Quantum bond vibrations in the dianion of trimethylenemethane, C₄H₆²⁻

In a Su–Schrieffer–Heeger model without Coulomb terms, 6 π electrons in all, each of spin ½, move on 4 carbon atoms, bonded along 1–2–3, 2–4. The one-electron matrix h has −t on each of the 3 bonds, and each t is the coordinate of its own untruncated oscillator, with the potential (t − 1)²/κ and the quantum ω. In units of an unstrained bond's hopping, κ = 1 and ω = 0.1. Enclose the ground energy E, counted from the free oscillators' zero-point energy.

Bounds are rounded outwards (lower ones down, upper ones up), and both terms of a bond's energy are rounded so as to lower it. The tables' gaps come from the printed numbers.

At t = 1, det(x + h) = x²(x² − 3). The occupied Hückel levels are −1.732, 0, 0, which give −3.464. A Lewis structure that doubles 2–4, at t = 2, gives E ≤ −1·3 = −3.

At any geometry the electrons' energy is at least −tr|X| + 2μ, with X = h − μ, and tr|X| ≤ tr(A + XA⁻¹X)/2 for every matrix A > 0. That is quadratic in the t's, so H lies above a set of softened harmonic oscillators. For μ = 0 and a diagonal A, each atom adds −A/2. A bond gains −ct², with c the mean of 1/A on its two atoms, and its ground energy is −c/(1 − κc) + (ω/2)(√(1 − κc) − 1).
A = 2.2, as in McClelland's bound, gives E ≥ −4·1.1 − 3(0.8334 + 0.0131) = −6.9395. Better, take A = 1.8 on the three atoms with one bond and 3.1 on the one atom with three bonds:
three bonds of type 1–3: c = 245/558, 1 − κc = 313/558, energy −0.7828 − 0.0126
So E ≥ −(3·1.8 + 1·3.1)/2 − 3·0.7954 = −6.6362.

From above, relaxing the bonds to t = 1 + κp, with p the bond order, moves the levels to −2.73, 0, 0, at an elastic cost of 1.000. From the unrounded levels, that determinant gives E ≤ −4.464, and mixing in states with one phonon and one electron–hole pair gives E ≤ −4.481 (10 ms). The unrounded levels' HOMO–LUMO gap goes from 1.732 to 2.732. The tables give upper minus lower bound relative to the upper bound's gain over Hückel, here 1.017. The choice A = |X|, with μ at the Fermi level, makes the inequality exact at one geometry. At the relaxed one its diagonal is 1.82, 2.73, 1.82, 1.82. The first two rows are worked above, and each later bound is a separate certificate with a full matrix A.
A | E ≥ | gap
a number | −6.9395 | 242%
by number of bonds | −6.6362 | 212%
|X| with every t ≈ 1.58 | −4.516 | 3.4%
|X| at the relaxed geometry | −4.516 | 3.4%
optimized (0.1 s) | −4.516 | 3.4%

At the relaxed geometry the comparison potential touches the true one and is convex, so for classical nuclei that geometry is the global minimum (to 10⁻⁶ in energy). The optimized A leaves frequencies of 0.64, 0.64, 0.71 times ω. Against the determinant it loses 0.052, 0.65% of that in the potential's minimum and 99.35% in zero-point energy, while the phonon admixture gains 0.017. Uncertified:
bonds | Hückel p | relaxed t | mean t in the lower bound
1–2, 2–3, 2–4 | 0.58 | 1.58 | 1.57

one change | range of relaxed t | E ≥, relaxed A | E ≥, optimized A | E ≤ | gap
ω = 0.03 | as above | −4.480 | −4.480 | −4.469 | 1.1%
ω = 0.3 | as above | −4.620 | −4.617 | −4.512 | 10%
ω = 0.5 | as above | −4.723 | −4.715 | −4.539 | 16%
ω = 1 | as above | −4.982 | −4.951 | −4.593 | 32%
κ = 0.1 | 1.06 | −3.5707 | −3.5707 | −3.5666 | 4.0%
κ = 0.2 | 1.12 | −3.6768 | −3.6767 | −3.6690 | 3.8%
κ = 0.3 | 1.17 | −3.783 | −3.783 | −3.771 | 3.9%
κ = 1.2 | 1.69 | −4.725 | −4.724 | −4.683 | 3.4%
κ = 1.5 | 1.87 | −5.036 | −5.035 | −4.986 | 3.2%